Choosing moments to bound the energy of an eight-site piece of the triangular lattice in the extended Hubbard model

The sites, with one orbital each, lie on a triangular grid:

 1   2   3
   4       5   6
         7   8

The 10 nearest-neighbour bonds are 1–2–3, 5–6, 7–8, 1–4, 2–4, 3–5, 5–7, 5–8 and 6–8. The Hamiltonian is H = −t Σ hᵢⱼ + U Σ nᵢ↑nᵢ↓ + V Σ (nᵢ − 1)(nⱼ − 1), where hᵢⱼ = Σσ (c†ᵢσ cⱼσ + h.c.) hops along a bond. Here t = −1, U = 4 and V = 1 on the bonds, so energies are in units of |t|.

E₀ is the lowest energy of this finite lattice model with seven electrons. Which of 10 families of constraints raise a lower bound on it most cheaply?

Bounds are rounded outwards (lower ones down, upper ones up). Unless stated otherwise, gaps and percentages come from the printed numbers.

The one-electron levels are −1.928, −1.431, −1 (twice), 0, 0.498, 2.136 and 2.724, so seven free electrons leave an open shell, with three in the two orbitals at −1, at a total of −9.72. With the interaction, the best determinant found gives E₀ ≤ −5.7047, and a Lanczos vector of spin 1/2 over 3920 determinants gives E₀ ≤ −6.4324. Their difference, 0.7277, serves as the correlation energy.

A ground state chosen with total Sᶻ = ½ makes the matrix ⟨A†B⟩ positive semidefinite for A, B in any list of operators, and has ⟨A†(Σnᵢ − 7)⟩ = ⟨A†(Sᶻ − ½)⟩ = 0, so the least ⟨H⟩ under these conditions is a lower bound. The first list has 1, cᵢσ, nᵢ, nᵢ↑nᵢ↓, cᵢ↑cᵢ↓, the spins Sᵢ and their adjoints. Averaging over the four permutations of the sites that preserve H leaves 233 unknown moments, and the bound is −9.9264. No state has the optimal moments found. They make site 5 empty, single and double with probabilities p₀ = 0.024, p₁ = 0.976 and p₂ = 0.000, for which Cauchy–Schwarz limits √(⟨h₃₅⟩² + ⟨h₅₆⟩² + ⟨h₅₇⟩² + ⟨h₅₈⟩²) to √(8p₁)(√p₀ + √p₂) = 0.43, yet they have √(1.166² + 0.765² + 0.765² + 0.671²) = 1.73.

At site 2 the equations of motion are
  [c₂↑, H] = c₁↑ + c₃↑ + c₄↑ + 4n₂↓c₂↑ + φc₂↑,
  [n₂↓c₂↑, H] = 4n₂↓c₂↑ + φn₂↓c₂↑ + (n₂↓c₁↑ − S⁻₂c₁↓ + c†₁↓c₂↑c₂↓) + (n₂↓c₃↑ − S⁻₂c₃↓ + c†₃↓c₂↑c₂↓) + (n₂↓c₄↑ − S⁻₂c₄↓ + c†₄↓c₂↑c₂↓),
where φ = (n₁ − 1) + (n₃ − 1) + (n₄ − 1) is the potential of the other sites.
They suggest some of these 10 candidates, each taken together with adjoints, spin-rotated images and i ↔ j:
- Hubbard operators: nᵢ↓cᵢ↑ on the 8 sites
- bond hops: c†ᵢσ cⱼσ′ on the 10 bonds
- bond pairs: cᵢσ cⱼσ′ on the 10 bonds
- spin-dressed electrons: Sᶻᵢcⱼ↑ + S⁻ᵢcⱼ↓ on the 10 bonds
- pair-dressed holes: c†ⱼ↓cᵢ↑cᵢ↓ on the 10 bonds
- electron triples: cᵢ↑cᵢ↓cⱼ↑ on the 10 bonds
- assisted hops: Σσ (nᵢ,−σ − ½)c†ᵢσ cⱼσ on the 10 bonds
- distant charge dressings: nᵢcₖ↑ on the 7 pairs i, k two bonds apart
- three-site operators: the spin-½ parts of c†cc, one factor per site, on the 11 connected triples
- three-site density matrices: ρ ⪰ 0 on the 11 connected triples

Each round tries every candidate left. The table gives the share of the remaining gap that it closes, and in brackets the moments that it adds. Of those that close at least 2% and a third of the round's largest share, the best per added moment is kept. A row ends when its family is kept, and too large means over 3500 moments. We stop after six rounds. Figures for sets whose bounds aren't printed use unrounded values.

candidate | round 1 | round 2 | round 3 | round 4 | round 5 | round 6
Hubbard operators | 53% (98)
bond hops | 75% (464) | 53% (438) | 36% (398)
bond pairs | 40% (212) | 8% (186) | 8% (186) | 22% (108)
spin-dressed electrons | <0.1% (334) | 30% (403) | 54% (612) | 47% (542) | 42% (542)
pair-dressed holes | 23% (283) | 9% (375) | 12% (554) | 10% (503) | 13% (483) | 24% (660)
electron triples | 0.4% (253) | 20% (225) | 16% (225) | 18% (184) | 8% (164) | 7% (152)
assisted hops | 38% (406) | 24% (361) | 21% (342) | 40% (564) | 27% (564) | 18% (508)
distant charge dressings | 7% (181) | 32% (229)
three-site operators | 1% (1577) | 5% (1907) | 12% (2411) | 26% (2176) | 24% (2114) | too large
three-site density matrices | 72% (1181) | 66% (1113) | 57% (1073) | 58% (921) | 49% (901) | 41% (734)

round | added | moments | largest block | seconds for the kept set | E₀ ≥ | gap/correlation energy
1 | Hubbard operators | 331 | 17 | 0.06 | −8.0641 | 224%
2 | distant charge dressings | 560 | 21 | 0.3 | −7.5407 | 152%
3 | bond hops | 958 | 43 | 0.6 | −7.1433 | 98%
4 | bond pairs | 1066 | 43 | 1.0 | −6.9903 | 77%
5 | spin-dressed electrons | 1608 | 43 | 1.7 | −6.7539 | 44%
6 | three-site density matrices | 2342 | 43 | 6.3 | −6.6221 | 26%

The spin-dressed electrons work together with the Hubbard operators: they raise the bound by under 0.001 in round 1, but by 0.490 in round 2. Once the Hubbard operators are in, the gain from bond pairs falls from 1.407 to 0.128. Leaving one family out of the final set multiplies its gap by 1.56 (Hubbard operators), 1.20 (distant charge dressings), 1.58 (bond hops), 1.02 (bond pairs), 1.49 (spin-dressed electrons) and 1.69 (three-site density matrices).

Here are some uncertified moments of the optima found, beside the symmetry-averaged trial state's. Spin correlations are left out where the energy needn't fix them yet.

moment | round 1 | round 2 | round 6 | trial state
⟨n₁⟩ | 0.891 | 0.878 | 0.870 | 0.832
⟨n₂⟩ | 0.910 | 0.924 | 1.004 | 1.090
⟨n₃⟩ | 0.767 | 0.761 | 0.757 | 0.697
⟨n₅⟩ | 0.965 | 0.969 | 1.031 | 1.121
⟨n₆⟩ | 0.839 | 0.842 | 0.751 | 0.704
⟨n₁↑n₁↓⟩ | 0.034 | 0.034 | 0.051 | 0.032
⟨n₂↑n₂↓⟩ | 0.108 | 0.095 | 0.167 | 0.229
⟨n₃↑n₃↓⟩ | 0.053 | 0.047 | 0.059 | 0.058
⟨n₅↑n₅↓⟩ | 0.150 | 0.124 | 0.193 | 0.261
⟨n₆↑n₆↓⟩ | 0.039 | 0.027 | 0.029 | 0.022
⟨h₁₂⟩ | −0.793 | −0.774 | −0.868 | −1.037
⟨h₁₄⟩ | −0.951 | −0.988 | −0.629 | −0.336
⟨h₂₃⟩ | −1.139 | −1.110 | −1.101 | −0.980
⟨h₃₅⟩ | −1.095 | −1.040 | −1.089 | −1.206
⟨h₅₆⟩ | −0.792 | −0.730 | −0.721 | −0.648
⟨S₁·S₂⟩ | – | – | −0.148 | −0.215
⟨S₁·S₄⟩ | – | – | −0.031 | 0.139
⟨S₂·S₃⟩ | – | – | −0.236 | −0.140
⟨S₃·S₅⟩ | – | – | −0.225 | −0.216

The mean occupations per one-electron orbital, each rounded on its own, are:

level | round 1 | round 2 | round 6 | trial state
−1.928 | 1.919 | 1.851 | 1.880 | 1.884
−1.431 | 1.786 | 1.679 | 1.753 | 1.796
−1.000 | 1.310 | 1.335 | 1.361 | 1.422
0.000 | 0.499 | 0.601 | 0.341 | 0.217
0.498 | 0.151 | 0.163 | 0.177 | 0.130
2.136 | 0.016 | 0.017 | 0.081 | 0.086
2.724 | 0.008 | 0.019 | 0.046 | 0.042

With the multipliers checked in interval arithmetic, the families kept give −6.6221 ≤ E₀ ≤ −6.4324. For other values of V, here is the bracket with the first list and Hubbard operators, and the share of it that one more family closes. Families that would need 1800 moments or more in the original model are left out.

V | 0 | 0.5 | 2 | 4
E₀ ≤ | −5.624 | −5.947 | −8.120 | −15.825
E₀ ≥ | −6.896 | −7.427 | −10.104 | −17.794
bond hops | 30% | 41% | 80% | 94%
bond pairs | 2% | 9% | 14% | 42%
spin-dressed electrons | 63% | 45% | 5% | 5%
pair-dressed holes | 8% | 9% | 7% | 13%
electron triples | 0% | 22% | 13% | 15%
assisted hops | 24% | 28% | 12% | 25%
distant charge dressings | 4% | 18% | 63% | 72%
three-site density matrices | 66% | 66% | 73% | 92%